A two-dimensional exciton near a dielectric interface in a magnetic field

At the distance d = 1 begins a medium with 1/3 times the permittivity, so v = 1/r + 0.5/√(r² + 4). In excitonic units the relative motion in the continuum plane has H = −½∇² + V, with V = −v + 0.005r² for equal masses and zero pseudomomentum in a field B = 0.2. Enclose E, the lowest level with angular momentum m = 0.

Bounds are rounded outwards (lower ones down, upper ones up), and coefficients so as to lower each tangent and raise the parabola. Gaps and percentages come from the printed numbers.

Near 0, v ≈ 1/r + 0.25, and far out v ≈ 1.5/r − 1/r³. Since V ≥ −1.5/r, the Coulomb level with no nodes, n = 1/2, gives E ≥ −1.5²/(2·0.5²) = −9/2. V is convex in 1/r, so it lies above its tangent at r = 0.25, −0.244 − 1.002/r. Hence E ≥ −0.244 − 1.002²/(2·0.5²) ≥ −2.253. V is concave in r², so it lies below the parabola −1.825 + 0.6113r² that touches at r = 0.95. Its frequency is ω = √1.2226, so E ≤ −1.825 + ω ≤ −0.719.

The positive function ψ = (r + 28)^(12.88) exp(−2.46r) has
  Hψ/ψ = V − 3.0258 + 1/r + 31.9148/(r + 28) − 76.5072/(r + 28)².
Interval arithmetic shows that this exceeds −2.25 everywhere, so by Barta's theorem E does too.
Some values, each from the unrounded v:
r | r·v | V | tangent | parabola | Hψ/ψ
0.01 | 1.00 | −100 | −100 | −1.82 | −2.23
0.05 | 1.01 | −20.2 | −20.3 | −1.82 | −2.24
0.1 | 1.02 | −10.2 | −10.3 | −1.82 | −2.24
0.2 | 1.05 | −5.25 | −5.25 | −1.80 | −2.24
0.4 | 1.10 | −2.74 | −2.75 | −1.73 | −2.24
0.5 | 1.12 | −2.24 | −2.25 | −1.67 | −2.24
0.7 | 1.17 | −1.66 | −1.68 | −1.53 | −2.24
1 | 1.22 | −1.22 | −1.25 | −1.21 | −2.23
2 | 1.35 | −0.657 | −0.745 | 0.620 | −2.20

Temple's E ≥ ⟨H⟩ − variance/(ρ − ⟨H⟩) needs a floor ρ under all but one level of m = 0. The tangent at r = 1.8, with n = 3/2, gives −0.0541 − 1.209²/(2·1.5²) ≥ −0.379. That is used as ρ. The trial φ = (1 − 0.1r)exp(−1.9r) has Hφ = (−1.99 + 0.1805r)exp(−1.9r) + (V + 1/r)φ, so ⟨H⟩ ≈ 2.011 − 4.251 + 0.002 = −2.238, the first term being kinetic, with variance 5.60e-5. Subtracting 5.60e-5/1.86 gives E ≥ −2.239.

Lehmann's and Ritz's bounds from (1 + (α − 2)r)exp(−αr), with a geometric sequence of α chosen afresh in each row. The moments (uncertified) are Ritz's, and the variance is that of the mixture with the highest Temple bound. Gaps are relative to the last ⟨v⟩.
functions | first α | ratio | ⟨r⟩ | ⟨v⟩ | variance | lower | upper | gap/⟨v⟩ | seconds, given the α
1 | 1.9 | – | 0.498 | 4.25 | 5.6e-5 | −2.238414 | −2.238382 | 7.5e-6 | 0.01
2 | 1.7 | 1.2 | 0.496 | 4.26 | 3.6e-6 | −2.2384085 | −2.2384065 | 4.7e-7 | 0.01

So −2.2384085 ≤ E ≤ −2.2384065. Half of the variance comes from r < 1.4 with one function, and from r < 1.1 with 2. Relative to ⟨v⟩, the earlier lower bounds fall short of the best upper one by 53% (Coulomb), 0.34% (tangent) and 0.27% (Barta).

Varying B:
B | tangent | parabola | lower | upper
0.07 | −2.25 | −0.723 | −2.2401 | −2.2400
0.14 | −2.253 | −0.721 | −2.2394 | −2.2393
0.2 | −2.253 | −0.719 | −2.2385 | −2.2384
0.28 | −2.252 | −0.714 | −2.2367 | −2.2366
0.56 | −2.25 | −0.689 | −2.2260 | −2.2259